Anisotropic two-photon Rabi model: bounds on ⟨a†a⟩

A doublet (σz = ±1, σ₊ = σ₋† = |↑⟩⟨↓|) couples to an untruncated oscillator a. In units of a's quantum,
H = a†a + 1.5σz + 0.6(a²σ₊ + a†²σ₋) + 0.2(a†²σ₊ + a²σ₋).
Enclose ⟨a†a⟩ in the lowest of the states that H connects to |0,↓⟩ (no quanta).

Bounds are rounded outwards (lower ones down, upper ones up), and pivots are rounded down. Widths come from the printed numbers.

a²σ₊ annihilates |0,↓⟩, and a†²σ₊ and a†²σ₋ alternately generate |0,↓⟩, |2,↑⟩, |4,↓⟩, |6,↑⟩, |8,↓⟩, …. In this chain d(n) = ⟨n|H|n⟩ and β(n) = ⟨n−1|H|n⟩², counting sites from 0.
|4j,↓⟩: d(2j) = 4j − 1.5, β(2j) = 0.36(4j)(4j−1).
|4j+2,↑⟩: d(2j+1) = (4j+2) + 1.5 = 4j + 3.5, β(2j+1) = 0.04(4j+2)(4j+1).
Thus d = −1.5, 3.5, 2.5, 7.5, 6.5, 11.5, 10.5, 15.5, … and β = 0, 0.08, 4.32, 1.2, 20.16, 3.6, 47.52, 7.28, ….

The lowest state is a trial state for H + εa†a, whose lowest level therefore obeys E(ε) ≤ E(0) + ε⟨a†a⟩. So E(0) is needed from above, and E(±ε) from below. The state ψ = (200, −14, 8, −1) has Σψ² = 40261 and Σdψ² = −60000 + 686 + 160 + 7.5 = −59146.5, and the links subtract 2(2800√0.08 + 112√4.32 + 8√1.2) ≥ 2067, so ⟨H⟩ ≤ (−59146.5 − 2067)/40261 ≤ −1.5204. Its own value of a†a, (392 + 256 + 6)/40261 ≈ 0.0162, is no bound.

For ε = 0.05, d(2j) = 4.2j − 1.5 and d(2j+1) = 4.2j + 3.6. For any weight q > 0, a link can lower the energy by at most qψ(n)² + (β/q)ψ(n−1)², by a completed square. So H ≥ diag R, with R(n) = d(n) − q(n) − β(n+1)/q(n+1) and q(0) = 0. The weights q(2j) = 0.75(4j) and q(2j+1) = 0.4(4j+2) give
R(2j) = 4.2j − 1.5 − 0.75(4j) − 0.1(4j+1) = 0.8j − 1.6,
R(2j+1) = 4.2j + 3.6 − 0.4(4j+2) − 0.48(4j+3) = 0.68j + 1.36.
Beyond site 3, R(n) ≥ R(4) = 0 ≥ x = −1.5199, so there the pivots of H − x, eliminated inwards by p(n) = d(n) − x − β(n+1)/p(n+1), are at least q(n). From q(4) = 6, rounding down:
p(3): 9.3199 − 20.16/6 → 5.9599
p(2): 4.2199 − 1.2/5.9599 → 4.0185
p(1): 5.1199 − 4.32/4.0185 → 4.0448
p(0): 0.0199 − 0.08/4.0448 → 0.0001
All are positive, so E(0.05) ≥ −1.5199.

For ε = −0.05, d(2j) = 3.8j − 1.5 and d(2j+1) = 3.8j + 3.4. The same q gives R(2j) = 0.4j − 1.6 and R(2j+1) = 0.28j + 1.16. Beyond site 3, R(n) ≥ R(4) = −0.8 ≥ x = −1.5217, and from q(4) = 6:
p(3): 8.7217 − 20.16/6 → 5.3617
p(2): 3.8217 − 1.2/5.3617 → 3.5978
p(1): 4.9217 − 4.32/3.5978 → 3.7209
p(0): 0.0217 − 0.08/3.7209 → 0.0001
So E(−0.05) ≥ −1.5217.

Hence ⟨a†a⟩ ≥ (−1.5199 + 1.5204)/0.05 = 0.01 and ⟨a†a⟩ ≤ (−1.5204 + 1.5217)/0.05 = 0.026. With more digits in the energies, and ⟨a†a⟩ ≈ 0.0171 as the scale:
last site kept | ε | lower | upper | width/⟨a†a⟩
1 | ±0.1 | −0.06 | 0.08 | 8.2
1 | ±0.01 | −0.63 | 0.66 | 75
1 | ±0.001 | −6.4 | 6.4 | 749
3 | ±0.1 | 0.0140 | 0.0210 | 0.41
3 | ±0.01 | 0.004 | 0.030 | 1.5
3 | ±0.001 | −0.11 | 0.14 | 15
10 | ±0.1 | 0.0151 | 0.0198 | 0.27
10 | ±0.01 | 0.01684 | 0.01729 | 0.026
10 | ±0.001 | 0.017039 | 0.017085 | 0.0027

The curvature −E″(0) ≈ 0.044 adds about 0.044|ε| to the width at small ε, while errors in the energies are divided by |ε|. From the row with last site 10 and ε = ±0.001, 0.017039 ≤ ⟨a†a⟩ ≤ 0.017085.